A one-dimensional mixture of three Bose gases and one Fermi gas with contact repulsion

Spinless particles fill an infinite line, with ħ = 1, total density 1 and pair potentials λc δ(x − x′). We bound the ground-state energy per particle, E, at λ = 0.02, 0.1, 1 and 10.

Species | Density | Mass | c with A | c with B | c with C | c with D
A (boson) | 0.1 | 1 | 5 | 5 | 2 | 2
B (boson) | 0.1 | 1 | 5 | 6 | 2 | 1
C (boson) | 0.7 | 2 | 2 | 2 | 3 | 2
D (fermion) | 0.1 | 0.5 | 2 | 1 | 2 | –

Bounds on E and e(γ) are rounded outwards (lower ones down, upper ones up). Gaps come from the printed numbers.

A Lieb–Liniger gas of density n, inverse mass μ and coupling g has the energy density μn³e(γ)/2, with γ = g/(μn). Here e rises from γ at weak coupling to π²/3, and is enclosed from its integral equation, at the unrounded γ. The lowest state of any symmetry is bosonic, so this is a lower bound for any set of species that share μ and g. Split H into such pieces, where the μ's of those that hold a species add to at most its 1/mass, and the g's of those that hold a pair to at most its λc. The pieces' energies add to a lower bound. Like fermions never meet, so their coupling counts as ∞.

λ | Piece | n | μ | g | γ | e(γ) ≥ | Energy
0.02 | ABCD | 1 | 0.16 | 0.02 | 0.125 | 0.10725 | 0.008580
0.02 | ABC | 0.9 | 0.21 | 0.02 | 0.106 | 0.091935 | 0.007037
0.02 | AB | 0.2 | 0.56 | 0.06 | 0.536 | 0.38769 | 0.000868
0.02 | CD | 0.8 | 0.127 | 0.02 | 0.197 | 0.16228 | 0.005276
0.02 | B | 0.1 | 0.07 | 0.02 | 2.86 | 1.3138 | 0.000046
0.02 | D | 0.1 | 1.713 | ∞ | ∞ | 3.2898 | 0.002818
So E ≥ 0.02462. Unused coupling: AD 0.02.
0.1 | ABCD | 1 | 0.18 | 0.1 | 0.556 | 0.39957 | 0.03596
0.1 | ABC | 0.9 | 0.17 | 0.1 | 0.654 | 0.45664 | 0.02830
0.1 | AB | 0.2 | 0.649 | 0.3 | 2.31 | 1.1535 | 0.00299
0.1 | CD | 0.8 | 0.15 | 0.1 | 0.833 | 0.55472 | 0.02130
0.1 | B | 0.1 | 0.001 | 0.1 | 1000 | 3.2767 | 2×10⁻⁶
0.1 | D | 0.1 | 1.67 | ∞ | ∞ | 3.2898 | 0.00275
So E ≥ 0.0913. Unused coupling: AD 0.1.
1 | ABCD | 1 | 0.22 | 1 | 4.55 | 1.689 | 0.1858
1 | ABC | 0.9 | 0.16 | 0.96 | 6.67 | 2.003 | 0.1168
1 | ACD | 0.9 | 0.0065 | 0.0382 | 6.53 | 1.986 | 0.0047
1 | AB | 0.2 | 0.612 | 3 | 24.5 | 2.815 | 0.0069
1 | BC | 0.8 | 0.0045 | 0.0382 | 10.6 | 2.352 | 0.0027
1 | CD | 0.8 | 0.108 | 0.9618 | 11.1 | 2.384 | 0.0659
1 | A | 0.1 | 0.0015 | 0.0018 | 12.0 | 2.434 | 2×10⁻⁶
1 | B | 0.1 | 0.0035 | 1.0018 | 2860 | 3.285 | 6×10⁻⁶
1 | C | 0.7 | 0.001 | 0.0018 | 2.57 | 1.232 | 0.0002
1 | D | 0.1 | 1.6655 | ∞ | ∞ | 3.289 | 0.0027
So E ≥ 0.385. Unused coupling: AB 0.04, AC 0.0018, AD 0.9618, BC 0.0018.
10 | ABCD | 1 | 0.45 | 10 | 22.2 | 2.773 | 0.6239
10 | ABC | 0.9 | 0.02 | 3.8 | 211 | 3.228 | 0.0235
10 | ACD | 0.9 | 0.03 | 6.2 | 230 | 3.233 | 0.0354
10 | AB | 0.2 | 0.5 | 30 | 300 | 3.246 | 0.0065
10 | B | 0.1 | 0.03 | 16.2 | 5400 | 3.287 | 0.00005
10 | D | 0.1 | 1.52 | ∞ | ∞ | 3.289 | 0.0025
So E ≥ 0.691. Unused coupling: AB 6.2, AD 3.8, BC 6.2, CC 10, CD 3.8.

From above, a group of species shares one Lieb–Liniger wavefunction, with μ averaged over its particles and g over its pairs. Groups that overlap are independent, and add the mean field λc n n′ for each two of their species. Separate domains divide the line; n is then the density inside one, and its energy is weighted by its share.

λ | Group | Domain (share) | n | μ | g | γ | e(γ) ≤ | Energy
0.02 | AB | 1 (1) | 0.2 | 1 | 0.105 | 0.525 | 0.38123 | 0.001525
0.02 | C | 1 (1) | 0.7 | 0.5 | 0.06 | 0.171 | 0.14321 | 0.012280
0.02 | D | 1 (1) | 0.1 | 2 | ∞ | ∞ | 3.2899 | 0.003290
Mean field adds 0.009000, so E ≤ 0.02610.
0.1 | AB | 1 (1) | 0.2 | 1 | 0.525 | 2.63 | 1.249 | 0.00500
0.1 | C | 1 (1) | 0.7 | 0.5 | 0.3 | 0.857 | 0.5673 | 0.04865
0.1 | D | 1 (1) | 0.1 | 2 | ∞ | ∞ | 3.290 | 0.00329
Mean field adds 0.04500, so E ≤ 0.1020.
1 | AC | 1 (0.76) | 20/19 | 9/16 | 45/16 | 4.75 | 1.727 | 0.4306
1 | B | 2 (0.24) | 5/12 | 1 | 6 | 14.4 | 2.549 | 0.0221
1 | D | 2 (0.24) | 5/12 | 2 | ∞ | ∞ | 3.290 | 0.0571
Mean field adds 0.0417, so E ≤ 0.552.
10 | AB | 1 (0.23) | 20/23 | 1 | 52.5 | 60.4 | 3.0826 | 0.23309
10 | C | 2 (0.62) | 35/31 | 0.5 | 30 | 53.1 | 3.0560 | 0.68172
10 | D | 3 (0.15) | 2/3 | 2 | ∞ | ∞ | 3.2899 | 0.14622
So E ≤ 1.062.

Method | λ = 0.02 | λ = 0.1 | λ = 1 | λ = 10
E ≥, pieces of one species (0.03 s per λ) | 0.01625 | 0.0537 | 0.194 | 0.275
E ≥, pieces of up to two species (0.1 s) | 0.02067 | 0.0730 | 0.282 | 0.419
E ≥, pieces of up to three species (0.2 s) | 0.02443 | 0.0901 | 0.375 | 0.584
E ≥, pieces of up to four species (0.2 s) | 0.02462 | 0.0913 | 0.385 | 0.691
E ≤, all independent | 0.02626 | 0.1038 | 0.695 | 5.276
E ≤, one group | 1.23371 | 1.2338 | 1.234 | 1.234
E ≤, all apart | 0.06187 | 0.1863 | 0.688 | 1.062
E ≤, best grouping | 0.02610 | 0.1020 | 0.552 | 1.062
best gap/upper bound | 5.7% | 10% | 30% | 35%